Ground-state bootstrap of a Kerr oscillator with one- and two-photon driving

A bosonic mode a has, with no cut-off on the number of quanta,
  H = a†²a² − a†a + 0.5(a† + a) + (a†² + a²).
Bound its lowest eigenvalue E₀ on both sides.

Bounds, including derived ones, are rounded outwards (lower ones down, upper ones up). Widths and growth factors come from the printed numbers, and keep two significant digits.

Means are taken in a ground state, averaged over complex conjugation, so they are real. The equation of motion is
  [a, H] = 2a†a² + 2a† − a + 0.5
For y(m, n) = ⟨a†ᵐaⁿ⟩, stationarity is the recursion
  2(m − n) y(m + 1, n + 1) − 2n y(m + 1, n − 1) + (m − n)(m + n − 2) y(m, n) + 2m y(m − 1, n + 1) − 0.5n y(m, n − 1) + 0.5m y(m − 1, n) − n(n − 1) y(m, n − 2) + m(m − 1) y(m − 2, n) = 0
Some of its first cases, as ⟨[O, H]⟩ = 0, are
  O = a: 2⟨a†a²⟩ + ⟨a⟩ + 0.5 = 0
  O = a²: 4⟨a†a³⟩ + 4⟨a†a⟩ + ⟨a⟩ + 2 = 0
  O = a†a²: 2⟨a†²a³⟩ − 2⟨a³⟩ + 5⟨a†a²⟩ − 0.5⟨a²⟩ + ⟨a†a⟩ + 2⟨a⟩ = 0
  O = a³: 6⟨a†a⁴⟩ + 3⟨a³⟩ + 6⟨a†a²⟩ + 1.5⟨a²⟩ + 6⟨a⟩ = 0
No operator lowers the ground energy, so ⟨O†[H, O]⟩ ≥ 0:
  O = a: −2⟨a†²a²⟩ − 2⟨a²⟩ + ⟨a†a⟩ − 0.5⟨a⟩ ≥ 0
  O = a†: 2⟨a†²a²⟩ + 2⟨a²⟩ + 3⟨a†a⟩ + 0.5⟨a⟩ − 1 ≥ 0
  O = a†a: −4⟨a²⟩ − 0.5⟨a⟩ ≥ 0
  O = a²: −4⟨a†³a³⟩ − 4⟨a†a³⟩ − ⟨a†a²⟩ − 2⟨a²⟩ ≥ 0
  O = a†²: 4⟨a†³a³⟩ + 4⟨a†a³⟩ + 24⟨a†²a²⟩ + ⟨a†a²⟩ + 10⟨a²⟩ + 24⟨a†a⟩ + 2⟨a⟩ ≥ 0

For a short certificate, H equals −2.64 + v†Gv, where the positive pivots of G's Gaussian elimination show that it is a sum of squares:
  v = (a², a†a, a†², a, a†, 1), G = [0.4749, −0.131, 0, 0.168, 0.0289, 0.903; −0.131, 0.487, 0.131, −0.14569, −0.0191, −0.862; 0, 0.131, 0.0381, −0.0289, −0.00321, −0.178; 0.168, −0.14569, −0.0289, 0.08202, 0.013, 0.455; 0.0289, −0.0191, −0.00321, 0.013, 0.00258, 0.07052; 0.903, −0.862, −0.178, 0.455, 0.07052, 2.56122], pivots ≈ 0.47, 0.45, 3.8×10⁻⁵, 6.7×10⁻⁴, 3.5×10⁻⁴, 0.010
So E₀ ≥ −2.64.

By themselves, squares O†O with O above degree 2 add nothing, since their leading terms can't cancel. They count in the rows that impose both ⟨O†O⟩ ≥ 0 and ⟨O†[H, O]⟩ ≥ 0. The table has the least and greatest ⟨H⟩ that the constraints allow, for all O up to a degree, from exactly checked semidefinite duals. The width between them is relative to 0.221, the best upper bound's gain over the best coherent state, whose energy is about −2.312.

constraints | free moments | lower | upper | width | seconds
squares only | 8 | −2.628 | none | — | 0.01
both, degree 2 | 7 | −2.628 | −1.345 | 5.8 | 0.03
both, degree 3 | 10 | −2.586 | −2.383 | 0.92 | 0.06
both, degree 4 | 13 | −2.533186324 | −2.457 | 0.34 | 0.08
both, degree 5 | 16 | −2.533186313 | −2.533186312 | 4.5×10⁻⁹ | 0.2

A trial state with 70 oscillator states gives E₀ ≤ −2.533186312. With constraints left out at degree 4, each bound's distance from the opposite end of the best interval, [−2.533186313, −2.533186312], grows by the factor in brackets:

restriction | lower | upper
O above degree 2 only annihilates | −2.565 (×2.7×10⁶) | −2.383 (×2.0)
O above degree 2 has at most one creation operator | −2.53330 (×9500) | −2.442 (×1.2)
⟨O†[H, O]⟩ ≥ 0 only to degree 3, stationarity kept | −2.53318722 (×76) | −2.456 (×1.0)
⟨O†O⟩ only to degree 3 | −2.5420 (×7.3×10⁵) | −2.412 (×1.6)

With ⟨H⟩ at most the trial state's energy, the constraints bound other means, beside uncertified values.

mean of | certified at degree 4 | an optimum with squares only
a†a | [1.56468, 1.56469] | 1.70
a†²a² | [1.83726, 1.83727] | 1.97
a† + a | [−0.41577, −0.41576] | −0.44
a†² + a² | [−2.59789, −2.59788] | −2.68

The best coherent state, rounded to a = −0.1 + 1.2i, gives E₀ ≤ −2.307. On the Fock states |1⟩, |2⟩, |3⟩, |4⟩, |5⟩,
  H = [−1, 0.5√2, √6, 0, 0; 0.5√2, 0, 0.5√3, 2√3, 0; √6, 0.5√3, 3, 1, 2√5; 0, 2√3, 1, 8, 0.5√5; 0, 0, 2√5, 0.5√5, 15],
and the vector (1, −0.28, −0.53, 0.13, 0.13) gives E₀ ≤ −2.492. The ratio ⟨a†²a²⟩/⟨a†a⟩² is in [0.7504, 0.7505], so the number distribution is narrower than Poisson's.